Two-dimensional H in a cavity of radius 10 and in an electric field of 0.025, odd in x: a short moment bootstrap, with its complete proof

An electron moves in the xz plane at distance r from a nucleus of charge 1 fixed at the origin. An electric field of 0.025 is parallel to z. A hard wall confines it to r ≤ 10. E is the lowest level that is odd in x. In atomic units
  H = −∇²/2 + V, with V = z/40 − 1/r.
A large variational calculation gives a computed E, which guides the searches but is not used in the proofs. The task is to bound E from both sides without a basis set, by a proof that can be checked by hand.

The configurations are |z| ≤ r with r ≤ 10. The lowest state is unique and has no nodes beyond those that its symmetry forces, so it is χ times a function of r and z, where χ = x. As ∇²χ = 0, ∇²(χf) = χΔf, where Δf = ∇²f + 2∇χ·∇f/χ. Then
  |∇r|² = 1, |∇z|² = 1, ∇r·∇z = z/r, Δr = 3/r, Δz = 0.

Let ψ be the lowest state, ⟨X⟩ the mean of X with weight |ψ|², and g = ∇ ln(ψ/χ). For any function f, ⟨f(H − E)⟩ = 0, which after integrating by parts reads
  ⟨f|g|²/2 + f(V − E) − Δf/4⟩ = 0.
For any vector field Y, integrating by parts gives
  ⟨Y·g + div Y/2⟩ = 0,
where div includes the weight |χ|², so that div(h∇v) = ∇h·∇v + hΔv. Here Y and ∇f must stay bounded near the charges, have no jumps, and grow at most like a power, so that no boundary term is left. The bootstrap keeps a few of these identities, forgets that they come from a wave function, and allows any probability distribution of the configuration and of g that satisfies them. The bound is the lowest energy of any allowed distribution. An identity that this distribution already satisfies can't improve it alone. One that it violates may not either, if other distributions tie with it. To prove a bound, add the identities with multipliers, so that f and Y become sums. Completing the square in g gives
  ⟨f(V − E) − Δf/4 + div Y/2 − |Y|²/(2f)⟩ ≤ 0, provided that f ≥ 0.
So if the function in these brackets is nowhere negative with E₀ in place of E, then (E − E₀)⟨f⟩ ≥ 0, and E ≥ E₀. “Proved” means that this was verified rigorously for all configurations by Bernstein subdivision. Proved bounds are rounded outwards. Limits are for ε → 0⁺, and a vanishing probability can still add to a mean that is large there. The distributions are rounded, so they meet even the kept identities only to within about 3% of their terms.

Each round scans a list of 18 simple identities for single additions, taking each f with its matching Y. It also looks for groups, by adding all the identities up to some degree and, if they gain, dropping the least useful in turn. It sets aside additions that gain too little, are numerically doubtful, or would bring more than 6 new identities or 11 in all. Of the rest it keeps the one with the largest estimate of ln(old gap/new gap)/(n + 1), even if another has a better bound. Here n is the number of identities added, and the gap is to the computed E. Any other additions shown are picked afterwards, and only if their bounds are worse and don't nearly tie. The tests on the distributions also come afterwards, and play no part in the choice.

Start with (1) and (2):
  (1) f = 1: ⟨|g|²⟩/2 + ⟨z⟩/40 − ⟨1/r⟩ − E = 0.
  (2) Y = ∇r: ⟨∇r·g⟩ + 3⟨1/r⟩/2 = 0.
With f = 1 and Y = 0.67∇r, E ≥ −0.48 is proved.
The allowed distribution with the lowest energy is about this one (computed), which no wave function has:
  probability 1 at r = 10, z = −10 (at the wall, along −z), with g = −0.67∇r
  probability 0.34ε at r = ε, z = 0 (at the origin, at 90° to +z), with g = −0.67∇r

Round 1. Some of the candidate identities, tested on this distribution with E = −0.48:
  (3) Y = ∇z: ⟨∇z·g⟩ = 0.
    Here the left side is 0.670.
  (4) Y = r∇z: ⟨r∇z·g⟩ + ⟨z/r⟩/2 = 0.
    Here the left side is 6.70 − 0.50 ≈ 6.20.
  (5) f = z: ⟨z|g|²⟩/2 + ⟨z²⟩/40 − ⟨z/r⟩ − E⟨z⟩ = 0.
    Here the left side is −2.24 + 2.50 + 1.00 − 4.80 ≈ −3.54.
  (6) Y = z∇r: ⟨z∇r·g⟩ + 2⟨z/r⟩ = 0.
    Here the left side is 6.70 − 2.00 ≈ 4.70.
  (7) Y = z∇z: ⟨z∇z·g⟩ + 1/2 = 0.
    Here the left side is −6.70 + 0.50 ≈ −6.20.
Adding identities to those kept so far would give (computed):
  (3): E ≥ −0.356
  (4): E ≥ −0.304
  (5) and (6): E ≥ −0.361
  (7): E ≥ −0.322
Keep (4). With f = 1 and Y = 0.667∇r + 0.0405r∇z, E ≥ −0.305 is proved.
The allowed distribution with the lowest energy is about this one (computed), which no wave function has:
  probability 0.77 at r = 10, z = −10 (at the wall, along −z), with g = −0.667∇r − 0.405∇z
  probability 0.23 at r = 10, z = 5 (at the wall, at 60° to +z), with g = −0.667∇r − 0.405∇z
  probability 0.17ε at r = ε, z = 0 (at the origin, at 90° to +z), with g = −0.667∇r

Round 2. Some of the candidate identities, tested on this distribution with E = −0.305:
  (6) as above.
    Here the left side is 1.02 − 1.31 ≈ −0.29.
  (8) f = r: ⟨r|g|²⟩/2 − 3⟨1/r⟩/4 − 1 + ⟨rz⟩/40 − E⟨r⟩ = 0.
    Here the left side is 1.28 − 0.20 − 1.00 − 1.64 + 3.05 ≈ 1.49.
  (9) Y = r∇r: ⟨r∇r·g⟩ + 2 = 0.
    Here the left side is −4.02 + 2.00 ≈ −2.02.
  (3) as above.
    Here the left side is 0.0319.
  (7) as above.
    Here the left side is −2.87 + 0.50 ≈ −2.37.
  (5) as above.
    Here the left side is 0.24 + 2.07 + 0.66 − 2.00 ≈ 0.97.
Adding identities to those kept so far would give (computed):
  (6): no gain (meaning under about 1% of what is left to gain)
  (3): E ≥ −0.300
  (5) and (6): E ≥ −0.301
  (7), (8) and (9): E ≥ −0.280
Keep (7), (8) and (9). Leaving one of them out would give, for example (computed):
  (8) and (9) alone: E ≥ −0.286
  (7) and (9) alone: E ≥ −0.297
  (7) and (8) alone: E ≥ −0.294
With none left out, the optimum is near f = 1 + 0.308r and Y = (0.846 + 0.158r)∇r + (0.156r − 0.0309z)∇z.
The search goes on, and adds identities in two more rounds. A short proof is then sought for each round in turn, from the last back, and this is the latest round that gives one. The best bound proved along the way, by Bernstein subdivision, is E ≥ −0.2443, with f = 1 − 0.084r and Y = (0.664 − 0.083r + 0.0024r²)∇r + (0.057r − 0.002z − 0.0057r²)∇z.

For a short proof, settle for E₀ = −0.286. Try larger and larger scales for the multipliers, rounding them to whole numbers one at a time and optimizing the rest again. The shortest proof found has f = 22 + 6r and Y = (19 + 3r)∇r + (3r − z)∇z. Then
  Δf = 18/r
  div Y = 57/r + 11 + 3z/r
  |Y|² = (19 + 3r)² + (3r − z)² + 2z(19 + 3r)(3r − z)/r
  U = f(V − E₀) − Δf/4 + div Y/2 = 2/r + 5.792 + 1.5z/r + 1.716r + 0.55z + 0.15rz
No term of f is negative, so it remains to show that 2fU ≥ |Y|². Multiply by D = 250r, which is positive:
  2DU = 1000 + 2896r + 750z + 858r² + 275rz + 75r²z
  D|Y|² = 90250r + 28500r² + 28500rz − 9500z² + 4500r³ + 3000r²z − 1250rz²
  N = D(2fU − |Y|²) = 22000 − 20538r + 16500z + 7752r² − 17950rz + 9500z² + 648r³ + 300r²z + 1250rz² + 450r³z
Put r = 10v and z = 10v − 20vw, with 0 ≤ v ≤ 1 and 0 ≤ w ≤ 1. Then
  N = 22000 − 40380v − 69800v² − 330000vw + 2198000v³ − 210000v²w + 4500000v⁴ − 5600000v³w + 3800000v²w² − 9000000v⁴w + 5000000v³w²
Rounding each coefficient down gives N ≥ 200Q, where
  Q = 110 − 202v − 349v² − 1650vw + 10950v³ − 1050v²w + 22500v⁴ − 28000v³w + 19000v²w² − 45000v⁴w + 25000v³w²
    Its terms come closest to cancelling near v = 1, w = 0.87, so try simple squares, including some that are small there, and choose among them by linear programming:
    = 10v²(23 + 40v)(6w − 5v)² + 8v²(3 + 50v)(4 − 5w)² + 70(1 − 12vw)²(1 − v²) + 10(1 − 5v)²(1 − v²)(4 + 17v) + 10v²(1 − w)²(4 + 1043v²) + v(1 − v)(23 + 60v + 30w + 130v² + 20vw + 5750v³ + 140v²w + 350v²w²) + 5v + 250v³w²
In the final forms, every term is a product of squares and of factors that are nonnegative in the allowed ranges, so N ≥ 0 everywhere, and E ≥ −0.286.

For an upper bound, try ψ = χP, with P equal to (10 − r) times a polynomial. With the parameters optimized (computed), a constant polynomial gives −0.1250. Add up to three more terms, one at a time, for as long as each closes at least 5% of the gap to the computed E and leaves the working short.
For the first of them, eight candidates are tried. The best, and a few of those that do clearly worse, would give:
  rz: −0.1541
  z²: −0.1320
  r: −0.1760
Keep r.
The other seven are tried for the next term, and are listed in the same way:
  z: −0.1904
  r³: −0.2001
  rz: −0.1841
  r²: −0.2069
Keep r².
The other six are tried for the next term, and are listed in the same way:
  z: −0.2139
  r²z: −0.2089
  r³: −0.2188
  rz²: −0.2069
Keep r³.

Take S = 0 and P = (10 − r)(444 − 165r + 22r² − r³). By the variational principle E ≤ ⟨WP² + |∇P|²/2⟩/⟨P²⟩, where ⟨X⟩ is now the mean of X with weight |χ|². Here
  W = V + ΔS/2 − |∇S|²/2 = z/40 − 1/r
  P² = 19713600 − 18594720r + 7803636r² − 1896540r³ + 291121r⁴ − 28828r⁵ + 1794r⁶ − 64r⁷ + r⁸
  |∇P|²/2 = 2(1047 − 385r + 48r² − 2r³)²
Averaged over directions with weight |χ|², z → 0. The radial integral has the weight r³, with r from 0 to 10. Every integrand is then a polynomial.
With the exact means, ⟨P²⟩ ≈ 27713 and ⟨WP² + |∇P|²/2⟩ ≈ −6043.2, which proves E ≤ −0.2180.

Together, −0.286 ≤ E ≤ −0.2180, a window of 0.068.